From density inequalities to an energy bound: Es³⁰⁺

The einsteinium ion Es³⁰⁺ has 69 electrons and a fixed nucleus, with H = Σᵢ(−½∇ᵢ² − 99/rᵢ) + W (continuum, nonrelativistic, atomic units), where W sums 1/rᵢⱼ over 2346 pairs. A state with density ρ has kinetic energy T ≥ K∫ρ^(5/3) with K = 2.235 (Lieb–Thirring, with Frank, Hundertmark, Jex and Nam's constant), and ⟨W⟩ ≥ D(ρ) − C∫ρ^(4/3) with C = 1.68 (Lieb–Oxford), where D is the Hartree energy. Use them to bound Es³⁰⁺'s lowest energy E.

Bounds are rounded outwards (lower ones down, upper ones up). Gaps and percentages come from the printed numbers.

The Hartree–Fock determinant [Xe] 4f¹⁴ 5d ²D gives E ≤ −30167. It has T = 30168 against K∫ρ^(5/3) = 22461, and a repulsion 453 below its Hartree energy against the allowance C∫ρ^(4/3) = 992 (ρ spherically averaged). So Lieb–Thirring gives away 7707, or 26% of T, and Lieb–Oxford 539.

Without W, Lieb–Thirring gives E ≥ −1.471 × 99² × 69^(1/3) ≥ −59134, where the exact shells give −99²(2/2 + 8/8 + 18/18 + 32/32 + 9/50) ≥ −40969. To keep W, use D(ρ) ≥ ∫Vρ − D(σ), which drops D(ρ − σ) ≥ 0. Here σ is a sum of Gaussians of charges q and radii a, with the potential V = Σq erf(r/a)/r. Then E ≥ 69μ − D(σ) + ∫min[Kρ^(5/3) − Cρ^(4/3) − (99/r − V + μ)ρ], minimized over ρ at each point. With (q, a) = (1.1, 0.006), (6.9, 0.029), (21.1, 0.091), (39.5, 0.25) and μ = −47, E ≥ −45643. That is still 4674 below the bare shells.

Instead, apply Lieb–Thirring only to a share ε of T, just to tame the concave term, and keep the rest exact. As f(ρ) = εKρ^(5/3) − Cρ^(4/3) ≥ −C²ρ/(4εK), that costs about εT + 69C²/(4εK) = 30168ε + 21.8/ε, which suggests ε ≈ 0.027. The full bound is best at ε = 0.026, which leaves 69 electrons in h = −0.487∇² − 99/r + V − C²/(0.104K), a shift of about 12.1. Then (q, a) = (1.2, 0.0086), (5, 0.033), (14.7, 0.09), (34.1, 0.24), (14.1, 0.49) gives D(σ) ≤ 9563.38 (the unrounded sum of self-energies near 66.8, 302, 958, 1933, 162 and cross terms near 199, 220, 192, 39.0, 865, 794, 162, 2207, 469, 994) and, per electron, the lower bounds 1s² −4420.68, 2s² −808.23, 2p⁶ −784.00, 3s² −237.91, 3p⁶ −226.14, 3d¹⁰ −204.38, 4s² −91.55, 4p⁶ −86.05, 4d¹⁰ −75.85, 4f¹⁴ −61.69, 5s² −49.73, 5p⁶ −47.35, 5d −43.05, so E ≥ −21786.45 − 9563.38 ≥ −31350.

A better line under f is a tangent to its convex envelope g, taken at the local value of σ: f(ρ) ≥ g(σ) + g′(σ)(ρ − σ). For ε = 0.037, g = f above ρ = (C/(2εK))³ = 1048, where the determinant has about 18 electrons. Now h = −0.4815∇² − 99/r + V + g′(σ), with (q, a) = (0.14, 0.0043), (1.2, 0.01), (5.2, 0.035), (14.6, 0.091), (34.4, 0.24), (13.6, 0.49). The tables give its terms at a few radii (adding V's parts as rounded), and then its filled levels beside the unscreened ones.

r | σ | V | g′(σ)
0.01 | 105000 | 14 + 101 + 163 + 180 + 162 + 31 = 651 | 201
0.02 | 23400 | 7 + 60 + 151 + 178 + 161 + 31 = 588 | 48.7
0.05 | 5850 | 3 + 24 + 99 + 164 + 159 + 31 = 480 | 4.39
0.1 | 1440 | 1 + 12 + 52 + 128 + 153 + 31 = 377 | −7.72
0.2 | 269 | 0.7 + 6.0 + 26.0 + 72.9 + 131.0 + 29.7 = 266.3 | −8.53
0.5 | 13.2 | 0.3 + 2.4 + 10.4 + 29.2 + 68.6 + 23.1 = 134.0 | −8.53
1 | 0.322 | 0.1 + 1.2 + 5.2 + 14.6 + 34.4 + 13.5 = 69.0 | −8.53

subshell | electrons | −99²/(1.926n²) | determinant's orbital energy | level ≥
1s | 2 | −5089 | −4358 | −4289.12
2s | 2 | −1272 | −800 | −790.84
2p | 6 | −1272 | −777 | −769.65
3s | 2 | −565 | −232 | −232.20
3p | 6 | −565 | −221 | −221.54
3d | 10 | −565 | −199 | −201.46
4s | 2 | −318 | −84.4 | −87.50
4p | 6 | −318 | −78.7 | −82.32
4d | 10 | −318 | −68.1 | −72.50
4f | 14 | −318 | −53.5 | −58.59
5s | 2 | −204 | −39.7 | −46.10
5p | 6 | −204 | −36.9 | −43.81
5d | 1 | −204 | −32.6 | −39.63

With D(σ) ≤ 9651.85 (the unrounded sum of self-energies near 1.82, 57.4, 308, 934, 1967, 151 and cross terms near 17.4, 23.3, 25.3, 22.6, 4.38, 193, 216, 194, 37.6, 879, 832, 162, 2208, 450, 968) and ∫[σg′(σ) − g(σ)] ≤ 296.00, E ≥ −21194.93 − 9651.85 − 296.00 ≥ −31143. Other shares, with σ refitted, give:

ε | constant shift: E ≥ | tangent: E ≥ | gain
0.009 | −32409 | −32404 | 5
0.02 | −31415 | −31336 | 79
0.07 | −32267 | −31304 | 963
0.1 | −33239 | −31537 | 1702

Evaluating each step in the determinant splits the gap (uncertified):

step | constant, ε = 0.026 | tangent, ε = 0.037
Lieb–Oxford | 539 | 539
Lieb–Thirring on εT | 200 | 285
replacing f by a line | 430 | 141
D(ρ − σ) | 1 | 2
the rest (orbital relaxation, mesh and rounding) | 13 | 9

The pointwise, constant and tangent bounds miss the determinant by 51%, 3.9% and 3.2% of its energy. In the last, Lieb–Oxford causes 55% of the gap. The bound −31143 closes 91% of the bare shells' gap. Onsager's smearing, which needs no share of T, gives the best bound, E ≥ −30605. The pointwise, constant and tangent bounds took 0.4, 0.9 and 6 seconds, but the constant one started from the σ of Onsager's bound, which took 5.